N-representability conditions along a potential curve: starting from 6 electrons in 5 orbitals of FeCO with its Fe–C bond stretched to 2.80 Å

We compare three geometries.
A. FeCO, with its Fe–C bond stretched from 1.84 to 2.80 Å. It lies along z.
B. FeCO, with its Fe–C bond stretched from 1.84 to 3.30 Å. It lies along z.
C. FeCO, with its Fe–C bond stretched from 1.84 to 3.95 Å. It lies along z.

We keep 6 electrons in 5 localized ROHF/def2-SVP orbitals of the triplet, and freeze the other 34. Filled in the mean field: 1 = d(Fe), 2 = dδ(Fe). Half filled: 3 = s(Fe), 4 = d′(Fe). Empty: 5 = dyz(Fe).

H = Σ h_pq E_pq + ½ Σ (pq|rs)(E_pq E_rs − δ_qr E_ps), where E_pq = a_p†a_q + b_p†b_q, and a and b annihilate up and down electrons. Our bounds are for this finite model, defined by these rounded integrals, with h_pq = h_qp, (pq|rs) = (qp|rs) = (rs|pq) and all others zero. All energies are in millihartree. H leaves out the nuclear repulsion and the frozen electrons' energy, which change with the geometry, so only the gaps can be compared between geometries. Each integral is given at A/B/C.
h11 = −3828/−3841/−3850, h22 = −3835/−3834/−3836, h33 = −1776/−1788/−1794, h44 = −3792/−3794/−3798, h55 = −3880/−3881/−3885, h13 = −170/−67/−15, h14 = −43/−46/−42, h34 = −54/−8/10, h45 = 0/−3/−6
(11|11) = 848/855/858, (11|22) = 786/788/789, (11|33) = 321/321/321, (11|44) = 777/779/781, (11|55) = 828/831/833, (22|22) = 851/850/850, (22|33) = 321/321/321, (22|44) = 809/808/808, (22|55) = 800/799/799, (33|33) = 247/245/244, (33|44) = 321/321/321, (33|55) = 322/322/322, (44|44) = 858/858/858, (44|55) = 791/790/791, (55|55) = 881/880/881
(12|12) = 33/32/32, (13|13) = 9/7/6, (14|14) = 36/36/36, (15|15) = 18/18/18, (23|23) = 6/6/6, (24|24) = 23/23/23, (25|25) = 33/33/33, (34|34) = 7/6/6, (35|35) = 6/6/6, (45|45) = 37/37/37
(11|13) = 45/18/5, (11|14) = 1/1/0, (11|34) = 8/−1/−5, (22|13) = 39/14/2, (22|14) = 17/17/16, (22|34) = 14/3/−1, (22|45) = 0/1/2, (33|13) = 8/3/1, (33|34) = 1/0/0, (44|13) = 40/16/4, (44|14) = 0/1/0, (44|34) = 15/4/0, (55|13) = 44/18/4, (55|14) = 1/1/0, (55|34) = 9/−1/−4
(12|23) = 0/−1/−2, (12|24) = −9/−9/−9, (13|14) = −2/−2/−3, (14|34) = 3/1/0, (15|35) = 1/0/0, (23|24) = 1/1/1, (24|25) = 0/−1/−1, (35|45) = −1/−2/−2

We want one set of conditions that bounds the energy E of the lowest triplet well at all three geometries. Which are needed where? The variational 2-RDM (two-electron reduced density matrix) lower bound, or bootstrap, is a semidefinite program. Its unknowns are the one- and two-body moments (expectation values), and it minimizes ⟨H⟩ under conditions that the true state meets. The moments that it finds, the minimizer, need not be those of any state. They can be taken real, and averaged over spin rotations and the changes of orbitals' signs that leave H unchanged. For an open shell, averaging over rotations makes the program smaller but the bound weaker. We start with the sum rules ⟨N⟩ = 6, ⟨E_pq N⟩ = 6⟨E_pq⟩ and ⟨S²⟩ = 2, and with ⟨O†O⟩ ≥ 0 for every O that removes two electrons (the P condition), adds two (Q) or moves one (G). At each step we try further conditions, going on to larger ones, up to a limit, if none gains much. We shortlist them by their results, and from that list keep the cheapest that lowers the largest gap at least two thirds as much as the best.

For orbital 1, say, α1 = a1†a1, β1 = b1†b1, α1′ = 1 − α1, n1 = E11, m1 = 2 − n1, q1 = n1 − 1, S1 is its spin, and z1 and s1 project on zero and single occupation. Numbers are computed in floating point unless they are called proved. Proved bounds are rounded outwards. Unproved energies and gains can be off by 1 in their last digit, as we round them so that they add up. Working uses the printed numbers, an expectation value given without working uses the unrounded moments, and a 0 may be a small number rounded.

The upper bounds come from trial states. Their main configurations are given as the number of electrons in each orbital, with their weights rounded down.
At A, the lowest triplet eigenvector is at −11499.618, with 21111 77.0%, 11121 22.0%, 21201 0.57%, 21021 0.20%, 01221 0.10%, 11211 0.02%.
At B, the lowest triplet eigenvector is at −11520.448, with 21111 74.5%, 11121 25.0%, 11112 0.18%, 21201 0.11%, 21021 0.06%, 01221 0.02%.
At C, the lowest triplet eigenvector is at −11539.604, with 21111 73.3%, 11121 25.8%, 11112 0.69%, 11211 0.07%.

Step 1. P, Q and G leave gaps of 4.262, 2.168 and 2.694.

We look at A. We show a few of the moments, rounded, in units of 10⁻⁴. We mostly pick ones that differ a lot from the trial state's, or that a test below depends on.
moment | meaning | trial state | minimizer
q2 | excess electrons in dδ(Fe) | 0 | 2096
s2 | dδ(Fe) singly occupied | 10000 | 7095
z1 | d(Fe) empty | 10 | 306
m1q5 | holes in d(Fe) times excess electrons in dyz(Fe) | 0 | 2486
q3q5 | excess electrons in s(Fe) times excess electrons in dyz(Fe) | 0 | 347
E31 | an electron from d(Fe) to s(Fe) | −122 | −1207
E53² | a pair from s(Fe) to dyz(Fe) | 0 | −181
Against the trial state, the minimizer changes the terms of H that move no electrons by +4.66. Among the others, it saves most on moving an electron from d(Fe) to s(Fe) (−5.26), then a pair from dδ(Fe) to dyz(Fe) (−2.53), then a pair from d(Fe) to dδ(Fe) (−2.24).

To find the numbered tests, we scan thousands of simple inequalities at the minimizer, and pick a few that it breaks, favouring short ones with a large estimated gain.

(1) An orbital that is empty or doubly occupied acts as a spin ½ (Anderson's pseudospin), which adding a pair flips. W = ¼[(n3 − 1)(n5 − 1) − (E35² + E53²)] is a product of the pseudospins of s(Fe) and dyz(Fe). It is ¼ or −¾ if neither is singly occupied, and otherwise 0. So W ≤ ¼(1 − s3).
⟨¼(1 − s3) − W⟩ = ⟨¼ − ¼ s3 − ¼ q3q5 + ½ E53²⟩ = 2500 − ¼(9649) − ¼(347) + ½(−181) = −89.5, which is impossible. The trial state gives 22.5.

(2) X = m1 − q5, or 3 less the electrons in d(Fe) and dyz(Fe), takes integer values, so X² ≥ X.
⟨X⟩ = ⟨m1 − q5⟩ = 4812 − 985 = 3827
⟨X²⟩ = ⟨1 + m1 + 2 z1 − s5 − 2 m1q5⟩ = 10000 + 4812 + 2(306) − 8286 − 2(2486) = 2166
⟨½X(X − 1)⟩ = ½(2166) − ½(3827) = −830.5, which is impossible. The trial state gives 10.2.

We look at B.
moment | meaning | trial state | minimizer
q2 | excess electrons in dδ(Fe) | 0 | 1494
s2 | dδ(Fe) singly occupied | 10000 | 7823
q2q4 | excess electrons in dδ(Fe) times excess electrons in d′(Fe) | 0 | −1074
S2·S3 | spin correlation of dδ(Fe) and s(Fe) | −4147 | −621
E52² | a pair from dδ(Fe) to dyz(Fe) | 0 | −649
Against the trial state, the minimizer changes the terms of H that move no electrons by +1.13. Among the others, it saves most on moving a pair from dδ(Fe) to dyz(Fe) (−2.14), then a pair from d′(Fe) to dyz(Fe) (−1.86), then a pair from d(Fe) to dδ(Fe) (−1.58).

(3) X = q2 + q4, the electrons in dδ(Fe) and d′(Fe) less 2, takes integer values, so X² ≥ X.
⟨X⟩ = ⟨q2 + q4⟩ = 1494 + 1924 = 3418
⟨X²⟩ = ⟨2 − s2 − s4 + 2 q2q4⟩ = 20000 − 7823 − 7610 + 2(−1074) = 2419
⟨½X(X − 1)⟩ = ½(2419) − ½(3418) = −499.5, which is impossible. The trial state gives 11.7.

We look at C.
moment | meaning | trial state | minimizer
q2 | excess electrons in dδ(Fe) | 0 | 2049
s2 | dδ(Fe) singly occupied | 10000 | 7287
q3q4 | excess electrons in s(Fe) times excess electrons in d′(Fe) | 0 | 471
E52² | a pair from dδ(Fe) to dyz(Fe) | 0 | −650
E43m1 | an electron from s(Fe) to d′(Fe), times holes in d(Fe) | −107 | −1488
Against the trial state, the minimizer changes the terms of H that move no electrons by −1.22. Among the others, it saves most on moving a pair from dδ(Fe) to dyz(Fe) (−2.14), then a pair from d′(Fe) to dyz(Fe) (−1.72), then a pair from d(Fe) to dδ(Fe) (−1.53).

Erdahl's T2 condition is ⟨O†O + OO†⟩ ≥ 0 for any sum O of products of a creator followed by two annihilators. The three-body terms cancel. T2′ extends T2 by letting each of its two squares add its own single annihilators, on any of the same orbitals, to O.
(4) This tests the amplitude for moving an electron from s(Fe) to d′(Fe) with the T2′ operators u = b4†a3b3, v = α1′a3 and w = α1a3, writing (u,v) for ⟨u†v + vu†⟩.
(u,u) = ⟨α3β3β4′ + α3′β3′β4⟩ = ⟨β4 + α3β3 − α3β4 − β3β4⟩ = 5843 + 309 − 3878 − 2354 = −80, which is already impossible
(v,v) = ⟨α1′α3 + α1′α3′⟩ = ⟨α1′⟩ = 2336
(w,w) = ⟨α1α3 + α1α3′⟩ = ⟨1 − α1′⟩ = 10000 − 2336 = 7664
(u,v) = ⟨−b4†b3α1′⟩ = 525
(u,w) = ⟨−b4†b3 + b4†b3α1′⟩ = −(−2) + (−525) = −523
(v,w) = 0
For O = 17u − 3v + w, (O,O) = 289(−80) + 9(2336) + 7664 − 102(525) + 34(−523) − 6(0) = −65764, which is impossible. The trial state gives 17540.

T1 is like T2, but for products of three annihilators. Braces limit O to some orbitals. Three sets in braces give the orbitals for each of O's three factors. Doublet or quartet limits O to that spin. We can ask that a few orbitals have a positive reduced density matrix, with only the electron numbers and spins that the other orbitals can complete. Its higher moments are new unknowns, shared with any other condition on those orbitals.
A condition's cost is its number of Lagrange multipliers: one for an equation or inequality, and r(r + 1)/2 for each spin block with r rows, which makes 1000 for P, Q and G. Its gain is the rise in the bound when we add it and solve again.
To search for good orbitals for a type of condition, we estimate the gains of many choices at one geometry, solve with up to three of the most promising, and list the best at that geometry. Other candidates may just take the orbitals of a numbered test. In all we solve with 18 conditions, and list 12.
condition | cost | gain at A | gain at B | gain at C | largest gap
(2) for every choice of orbitals | 10 | 2.734 | 1.228 | 1.841 | 1.528
(3) for every choice of orbitals | 10 | 2.734 | 1.228 | 1.841 | 1.528
density matrix of {1,5} | 14 | 2.734 | 1.228 | 1.816 | 1.528
density matrix of {3,5} | 14 | 0.098 | 0.009 | 0.028 | 4.164
density matrix of {2,4} | 14 | 1.183 | 0.720 | 1.189 | 3.079
(1) for every choice of orbitals | 20 | 0.081 | 0.047 | 0.092 | 4.181
doublet T2 on {1,4}†{5}{1,4} | 36 | 0.537 | 0.128 | 0.058 | 3.725
T1 on {1,3,4} | 37 | 1.169 | 0.213 | 0.663 | 3.093
(4) for every choice of orbitals | 60 | 0.000 | 0.002 | 0.238 | 4.262
density matrix of {1,3,4} | 76 | 2.467 | 1.098 | 1.638 | 1.795
doublet T2 on {1,3,4}†{4}{1,3,4} | 120 | 0.511 | 0.295 | 0.695 | 3.751
T1 on {1,4}{3,4}{1,2,3} | 130 | 1.825 | 0.515 | 0.786 | 2.437
We keep (2) for every choice of orbitals, and the gaps become 1.528, 0.940 and 0.853.

Step 2. The largest gap is at A.
moment | meaning | trial state | minimizer
s2 | dδ(Fe) singly occupied | 10000 | 9264
s5 | dyz(Fe) singly occupied | 10000 | 9440
q3q5 | excess electrons in s(Fe) times excess electrons in dyz(Fe) | 0 | 145
E31 | an electron from d(Fe) to s(Fe) | −122 | −641
E32E42 | electrons from dδ(Fe) to s(Fe) and from dδ(Fe) to d′(Fe) | 0 | −792

(5) This tests the amplitude for moving two electrons from dδ(Fe) to s(Fe) and d′(Fe) with the T1 operators u = a3b3a4, v = a2b2a3 and w = a2b2a4.
(u,u) = ⟨α3β3α4 + α3′β3′α4′⟩ = ⟨1 − α3 − β3 − α4 + α3β3 + α3α4 + β3α4⟩ = 33
(v,v) = ⟨α2β2α3 + α2′β2′α3′⟩ = ⟨1 − α2 − β2 − α3 + α2β2 + α2α3 + β2α3⟩ = 353
(w,w) = ⟨α2β2α4 + α2′β2′α4′⟩ = ⟨1 − α2 − β2 − α4 + α2β2 + α2α4 + β2α4⟩ = 232
(u,v) = ⟨−a4†b3†b2a2⟩ = 396
(u,w) = ⟨a3†b3†b2a2⟩ = 39
(v,w) = ⟨−a4†a3 + a4†a3α2 + a4†a3β2⟩ = −264
For O = 4u − 3v − 2w, (O,O) = 16(33) + 9(353) + 4(232) − 24(396) − 16(39) + 12(−264) = −8663, which is impossible. The trial state gives 181.

(6) This tests the amplitude for moving two electrons from d(Fe) and s(Fe) to dyz(Fe) with the T2 operators u = b5†a3b3, v = a1†a3a5 and w = b5†a1b3.
(u,u) = ⟨α3β3β5′ + α3′β3′β5⟩ = ⟨β5 + α3β3 − α3β5 − β3β5⟩ = −9, which is already impossible
(v,v) = ⟨α1′α3α5 + α1α3′α5′⟩ = ⟨1 − α1′ − α3 − α5 + α1′α3 + α1′α5 + α3α5⟩ = 1665
(w,w) = ⟨α1β3β5′ + α1′β3′β5⟩ = ⟨β3 − α1′β3 + α1′β5 − β3β5⟩ = 4428
(u,v) = ⟨a5†b5†b3a1⟩ = −212
(u,w) = ⟨a3†a1β3 − a3†a1β5⟩ = 251
(v,w) = 0
For O = 20u + 2v − w, (O,O) = 400(−9) + 4(1665) + 4428 + 80(−212) − 40(251) − 4(0) = −19512, which is impossible. The trial state gives 22568. Mixing in 19512/42080 ≈ 46% of the trial state would repair it, so alone it can close at most that much of the gap.

We solve with 15 conditions, and list 9.
condition | cost | gain at A | gain at B | gain at C | largest gap
(6) alone | 1 | 0.035 | 0.033 | 0.013 | 1.493
T1 on {3}{3,4}{1,2,3} | 31 | 0.164 | 0.103 | 0.036 | 1.364
T1 on {2,3,4} | 37 | 0.105 | 0.250 | 0.185 | 1.423
doublet T2 on {1,4,5}†{3}{3,5} | 45 | 0.105 | 0.178 | 0.139 | 1.423
(6) for every choice of orbitals | 60 | 0.035 | 0.041 | 0.027 | 1.493
(5) for every choice of orbitals | 60 | 0.121 | 0.258 | 0.152 | 1.407
density matrix of {1,3,4} | 76 | 0.654 | 0.228 | 0.219 | 0.874
density matrix of {3,4,5} | 76 | 0.406 | 0.467 | 0.326 | 1.122
quartet T2 on {2,3,4}†{1,3,4}{2,3,4} | 171 | 0.000 | 0.002 | 0.005 | 1.528
We keep the density matrix of {1,3,4}, and the gaps become 0.874, 0.712 and 0.634.

Step 3. The largest gap is at A.
moment | meaning | trial state | minimizer
s5 | dyz(Fe) singly occupied | 10000 | 9427
S3·S4 | spin correlation of s(Fe) and d′(Fe) | −3202 | −2204
E31 | an electron from d(Fe) to s(Fe) | −122 | −456
E43q2 | an electron from s(Fe) to d′(Fe), times excess electrons in dδ(Fe) | 0 | −600
E53E54 | electrons from s(Fe) to dyz(Fe) and from d′(Fe) to dyz(Fe) | 0 | 678

(7) This tests the amplitude for moving an electron from s(Fe) to d′(Fe) with the T2 operators u = b1†a2b2, v = b3†a2b2 and w = b4†a2b2.
(u,u) = ⟨β1′α2β2 + β1α2′β2′⟩ = ⟨1 − β1′ − α2 − β2 + β1′α2 + β1′β2 + α2β2⟩ = 200
(v,v) = ⟨α2β2β3′ + α2′β2′β3⟩ = ⟨β3 + α2β2 − α2β3 − β2β3⟩ = 246
(w,w) = ⟨α2β2β4′ + α2′β2′β4⟩ = ⟨β4 + α2β2 − α2β4 − β2β4⟩ = 316
(u,v) = ⟨b3†b1 − b3†b1α2 − b3†b1β2⟩ = −162
(u,w) = ⟨b4†b1 − b4†b1α2 − b4†b1β2⟩ = 83
(v,w) = ⟨b4†b3 − b4†b3α2 − b4†b3β2⟩ = 300
For O = u + v − w, (O,O) = 200 + 246 + 316 + 2(−162) − 2(83) − 2(300) = −328, which is impossible. The trial state gives 0.

(8) This tests the amplitude for moving two electrons from s(Fe) and d′(Fe) to dyz(Fe) with the T1 operators u = a1a3b3, v = a3b3a4 and w = a3a5b5.
(u,u) = ⟨α1α3β3 + α1′α3′β3′⟩ = ⟨α1′ − α1′α3 − α1′β3 + α3β3⟩ = 56
(v,v) = ⟨α3β3α4 + α3′β3′α4′⟩ = ⟨1 − α3 − β3 − α4 + α3β3 + α3α4 + β3α4⟩ = 32
(w,w) = ⟨α3α5β5 + α3′α5′β5′⟩ = ⟨1 − α3 − α5 − β5 + α3α5 + α3β5 + α5β5⟩ = 287
(u,v) = ⟨−a4†a1 + a4†a1α3 + a4†a1β3⟩ = 3
(u,w) = ⟨−a5†b5†b3a1⟩ = 259
(v,w) = ⟨−a5†b5†b3a4⟩ = −339
For O = u − v − w, (O,O) = 56 + 32 + 287 − 2(3) − 2(259) + 2(−339) = −827, which is impossible. The trial state gives 63.

We solve with 17 conditions, and list 8.
condition | cost | gain at A | gain at B | gain at C | largest gap
(7) alone | 1 | 0.029 | 0.066 | 0.015 | 0.845
T2 on {1,3,4}†{2}{2} | 6 | 0.032 | 0.070 | 0.017 | 0.842
T1 on {3,4,5} | 37 | 0.116 | 0.270 | 0.126 | 0.758
T1 on {3}{1,2,3}{2,3,4} | 61 | 0.109 | 0.268 | 0.234 | 0.765
density matrix of {1,3,5} | 76 | 0.411 | 0.318 | 0.159 | 0.475
(8) for every choice of orbitals | 120 | 0.111 | 0.177 | 0.124 | 0.763
doublet T2 on {1,4,5}†{2}{3,4,5} | 171 | 0.182 | 0.271 | 0.201 | 0.692
doublet T2 on {2,3}†{5}{1,2,3,4,5} | 171 | 0.288 | 0.323 | 0.267 | 0.586
We keep the density matrix of {1,3,5}, and the gaps become 0.463, 0.394 and 0.475.

The non-parallelity error, the largest gap less the smallest, has gone from 2.094 to 0.081. For comparison, P, Q and G would leave 1.479, 0.725 and 1.028 with all of T1 at a cost of 875, or 0.040, 0.008 and 0.005 with all of T2′ at a cost of 10455.

For the member of the multiplet with Sz = S, which S₊ annihilates, instead of the average over rotations, P, Q and G alone would cost 2795 and leave an energy gap of 1.378 at A, 0.797 at B and 0.904 at C.

For the conditions that we kept, the Lagrange multipliers write H as a constant plus terms with nonnegative expectation values (a sum-of-squares certificate, too long to print). Rounding them and the trial states, checking in exact arithmetic and rounding the result outwards proves −11500.082 ≤ E(A) ≤ −11499.618, −11520.842 ≤ E(B) ≤ −11520.447 and −11540.079 ≤ E(C) ≤ −11539.603.
Evaluating the certificate in the trial state shows where the remaining gap at C is, rounded so as to add up: 0.134 in Q, 0.305 in G, 0.019 in the density matrix of {1,3,4} and 0.017 in the density matrix of {1,3,5}. The other conditions have under 0.001 each.